Necessary and sufficient conditions for the well e^(−r) + e^(−4r) to bind

In the continuum in three dimensions, H = −∇² − g v(r) (ħ = 1, mass ½), with v(r) = e^(−r) + e^(−4r). For angular momenta ℓ = 0, 1, 3, 5, 6, 7 and 15, bound the coupling at which the first bound state appears.

Bounds and their coefficients are rounded outwards (lower bounds down, sufficient couplings up). The table of lower bounds and the errors come from the printed numbers.

With t = ln r and λ = ℓ + ½, a sector binds exactly when some w(t), which stands for √r times the radial function, has ∫(w′² + λ²w²) dt < g∫q w² dt, where q = r²v. Hölder's inequality and the sharp Sobolev inequality on the line then require g^p I(p) ≥ C(2λ)^(2p−1), with I(p) = ∫q^p dt and C = p^p Γ(p)²/((p − 1)^(p−1) Γ(2p)) (Glaser–Martin–Grosse–Thirring). p = 1 is Bargmann's condition.

I(1) = ∫ [r e^(−r) + r e^(−4r)] dr = 1 + 1/16 = 17/16 = 1.0625, so g ≥ 32λ/17
I(5/4) = ∫ r^(3/2) (e^(−r) + e^(−4r))^(5/4) dr ≈ 0.806924, so g ≥ 3.0612λ^(6/5)
I(3/2) = ∫ r²(e^(−r) + e^(−4r))^(3/2) dr ≈ 0.627199, so g ≥ 3.4853λ^(4/3)
I(2) = ∫ [r³e^(−2r) + 2r³e^(−5r) + r³e^(−8r)] dr = 3/8 + 12/625 + 3/2048 = 506451/1280000 ≈ 0.395665, so g ≥ 3.6714λ^(3/2)
I(3) = ∫ [r⁵e^(−3r) + 3r⁵e^(−6r) + 3r⁵e^(−9r) + r⁵e^(−12r)] dr = 40/243 + 5/648 + 40/59049 + 5/124416 = 5231615/30233088 ≈ 0.173043, so g ≥ 3.4651λ^(5/3)
I(4) = ∫ [r⁷e^(−4r) + 4r⁷e^(−7r) + 6r⁷e^(−10r) + 4r⁷e^(−13r) + r⁷e^(−16r)] dr ≈ 0.0807297, so g ≥ 3.2190λ^(7/4)
I(6) = ∫ [r¹¹e^(−6r) + 6r¹¹e^(−9r) + 15r¹¹e^(−12r) + 20r¹¹e^(−15r) + 15r¹¹e^(−18r) + 6r¹¹e^(−21r) + r¹¹e^(−24r)] dr ≈ 0.0192594, so g ≥ 2.8817λ^(11/6)
p → ∞ is Hardy's bound. q peaks at r ≈ 1.98, where dq/dr = (2r − r²)e^(−r) + (2r − 4r²)e^(−4r) vanishes, and q ≤ 0.54272 gives g ≥ 1.8425λ².

The resulting lower bounds on g are:
ℓ | p = 1 | 5/4 | 3/2 | 2 | 3 | 4 | 6 | ∞
0 | 0.941 | 1.332 | 1.3831 | 1.298 | 1.09 | 0.957 | 0.808 | 0.460
1 | 2.82 | 4.97 | 5.98 | 6.74 | 6.810 | 6.54 | 6.06 | 4.14
3 | 6.58 | 13.7 | 18.5 | 24.0 | 27.9 | 28.82 | 28.64 | 22.5
5 | 10.3 | 23.6 | 33.8 | 47.3 | 59.3 | 63.5 | 65.61 | 55.7
6 | 12.2 | 28.9 | 42.2 | 60.8 | 78.4 | 85.1 | 89.12 | 77.8
7 | 14.1 | 34.3 | 51.1 | 75.4 | 99.5 | 109.4 | 115.8 | 103
15 | 29.1 | 82.0 | 134 | 224 | 333 | 389 | 438 | 442

As v never rises, the s wave also needs √g ∫√v dr ≥ π/2 (Calogero–Cohn), and ∫√v dr ≈ 2.12818 gives g ≥ 0.54. Martin's s-wave condition is g² ∫v dr ∫r²v dr ≥ 1. Here ∫v dr = 1 + 1/4 = 5/4 = 1.25 and ∫r²v dr = 2 + 1/32 = 65/32 = 2.03125, so g ≥ 0.62.

Any trial w gives a sufficient coupling, the left side's integral over the right's. Calogero's has a kink at r = R, and the Sobolev optimizers are smooth.
ℓ = 0: √min(r/R, R/r) with R = 1.7 gives 1/0.61440, or 1.63. √sech(ln(r/1.6)) gives (3π/8)/0.844640, or 1.3948.
ℓ = 1: min(r/R, R/r)^(3/2) with R = 1.9 gives 3/0.31186, or 9.62. sech²(3 ln(r/1.7)/4) gives (24/5)/0.688051, or 6.977.
ℓ = 3: min(r/R, R/r)^(7/2) with R = 1.9 gives 7/0.14956, or 46.9. sech³(7 ln(r/1.9)/6) gives (64/5)/0.440856, or 29.035.
ℓ = 5: min(r/R, R/r)^(11/2) with R = 1.9 gives 11/0.097082, or 113.4. sech⁵(11 ln(r/1.9)/10) gives (512/21)/0.370564, or 65.795.
ℓ = 6: min(r/R, R/r)^(13/2) with R = 1.9 gives 13/0.082478, or 157.7. sech⁸(13 ln(r/1.9)/16) gives (32768/935)/0.389977, or 89.87.
ℓ = 7: min(r/R, R/r)^(15/2) with R = 1.9 gives 15/0.071665, or 210. sech⁸(15 ln(r/1.9)/16) gives (98304/2431)/0.344759, or 117.293.
ℓ = 15: min(r/R, R/r)^(31/2) with R = 2 gives 31/0.034942, or 888. sech⁸(31 ln(r/2)/16) gives (1015808/12155)/0.175312, or 476.7.

A validated node count gives the true thresholds, and relative errors are measured from the middle of its interval. The table has them for the better upper bound and for the best finite p above. Its last columns share out the latter's loss, unless that is negligible, between the two inequalities, in the true state (uncertified).
ℓ | between | upper bound's error | p | its error | Hölder's share | Sobolev's
0 | 1.39289 and 1.39290 | 0.14% | 3/2 | 0.70% | 85% | 15%
1 | 6.9106 and 6.9107 | 0.96% | 3 | 1.5% | 65% | 35%
3 | 28.9581 and 28.9582 | 0.27% | 4 | 0.48% | 65% | 35%
5 | 65.7317 and 65.7318 | 0.096% | 6 | 0.19% | 65% | 35%
6 | 89.644 and 89.645 | 0.25% | 6 | 0.59% | 57% | 43%
7 | 117.2423 and 117.2424 | 0.043% | 6 | 1.2% | 55% | 45%
15 | 470.68 and 470.69 | 1.3% | 6 | 6.9% | 53% | 47%